The one-dimensional soft-Coulomb model of He–H–H

Four electrons on a continuous line repel by w(r) = 1/√(r² + 1), in atomic units. Fixed nuclei of charges 2, 1 and 1 at x = −2.75, −0.25 and 2.75 attract each with v(x) = −2/√((x + 2.75)² + 1) − 1/√((x + 0.25)² + 1) − 1/√((x − 2.75)² + 1). E is the lowest triplet. Nuclear repulsion is not included.

Bounds, including those on v and orbital energies, are rounded outwards (lower ones down, upper ones up). Gaps come from the printed numbers.

Cutting the line at ±16 with Neumann conditions can only lower E, and v ≥ −0.268 outside. With one, two, three or four electrons out there, their repulsion dropped and the rest bounded as below, the energy is at least −4.543 − 0.268 = −4.811, −3.588 − 2 × 0.268 = −4.124, −2.116 − 3 × 0.268 = −2.920 or −4 × 0.268 = −1.072. So a lower bound for |x| < 16 holds on the whole line, up to −4.811.

At the nuclei, v(−2.75) = −2 − 1/√7.25 − 1/√31.25 = −2.550, v(−0.25) = −2/√7.25 − 1 − 1/√10 = −2.059 and v(2.75) = −2/√31.25 − 1/√10 − 1 = −1.674. Inside the cuts, orbitals 1 to 6 have energies of at least −2.116, −1.678, −1.367, −1.078, −0.793, −0.604. Dropping w gives E ≥ −2 × 2.116 − 1.678 − 1.367 = −7.277.

A preliminary trial state gives E ≤ −4.91. Bazley's inequality w ≥ P[P(w + c)⁻¹P]⁻¹P − c holds for any projection P and shift c > 0. If P keeps the orbital products with energy under the cutoff −4.91 + 6c, all others stay at or above −4.91, and a finite matrix gives the bound. Projected singly, the pairs in the orbitals (1,1,2,3), even or odd under exchange, would trade means for harmonic means:
pair | number | ⟨w⟩ | 1/⟨1/(w + 0.05)⟩ − 0.05
(1,1) even | 1 | 0.711 | 0.633
(1,2) odd | 1.5 | 0.492 − 0.097 ≈ 0.395 | 0.348
(1,2) even | 0.5 | 0.492 + 0.097 ≈ 0.589 | 0.471
(1,3) odd | 1.5 | 0.351 − 0.038 ≈ 0.313 | 0.260
(1,3) even | 0.5 | 0.351 + 0.038 ≈ 0.389 | 0.276
(2,3) odd | 1 | 0.429 − 0.099 ≈ 0.330 | 0.271
First order is about −7.277 + 0.711 + 1.5 × 0.395 + 0.5 × 0.589 + 1.5 × 0.313 + 0.5 × 0.389 + 0.330 ≈ −4.685. The cutoff −4.61 keeps 313 triplets and gives −4.935. The best trial state's main configurations in the first eight orbitals have these uncertified weights.
orbitals | energy | in that matrix's lowest state | in the best trial state
(1,1,2,3) | −2 × 2.116 − 1.678 − 1.367 = −7.277 | 0.6649 | 0.6603
(1,1,2,4) | −2 × 2.116 − 1.678 − 1.078 = −6.988 | 0.1388 | 0.1371
(1,1,2,5) | −2 × 2.116 − 1.678 − 0.793 = −6.703 | 0.0940 | 0.0953
(1,2,3,4) | −2.116 − 1.678 − 1.367 − 1.078 = −6.239 | 0.0400 | 0.0422
(1,1,3,5) | −2 × 2.116 − 1.367 − 0.793 = −6.392 | 0.0200 | 0.0211
(1,2,2,3) | −2.116 − 2 × 1.678 − 1.367 = −6.839 | 0.0072 | 0.0060
(1,1,2,6) | −2 × 2.116 − 1.678 − 0.604 = −6.514 | 0.0062 | 0.0060
all others | – | 0.0289 | 0.0320

Rayleigh–Ritz with walls at ±16 gives upper bounds, and gaps are relative to w's effect, 2.36.
c | cutoff | Neumann states | lower | upper | gap | time
0.05 | −4.61 | 313 | −4.935 | −4.920 | 0.64% | 0.25 s
0.2 | −3.71 | 1095 | −4.9273 | −4.9216 | 0.24% | 1.2 s
So −4.9273 ≤ E ≤ −4.9216. The trial state has ⟨Σw⟩ ≈ 2.15 and largest natural occupations 1.979, 0.999, 0.996, 0.019, with 1.89, 1.05 and 1.06 electrons nearest to x = −2.75, −0.25 and 2.75.

Moving the three nuclei gives:
spacings | nuclear repulsion | that plus E
1.5, 2 | 2w(1.5) + w(2) + 2w(3.5) = 2.1061 | [−3.3578, −3.3491]
2, 2.5 | 2w(2) + w(2.5) + 2w(4.5) = 1.6997 | [−3.4613, −3.4534]
2.5, 3 | 2w(2.5) + w(3) + 2w(5.5) = 1.41678 | [−3.5106, −3.5048]
3, 3.5 | 2w(3) + w(3.5) + 2w(6.5) = 1.2113 | [−3.543, −3.532]
4, 4.5 | 2w(4) + w(4.5) + 2w(8.5) = 0.9357 | [−3.570, −3.559]
The total falls at each step outwards.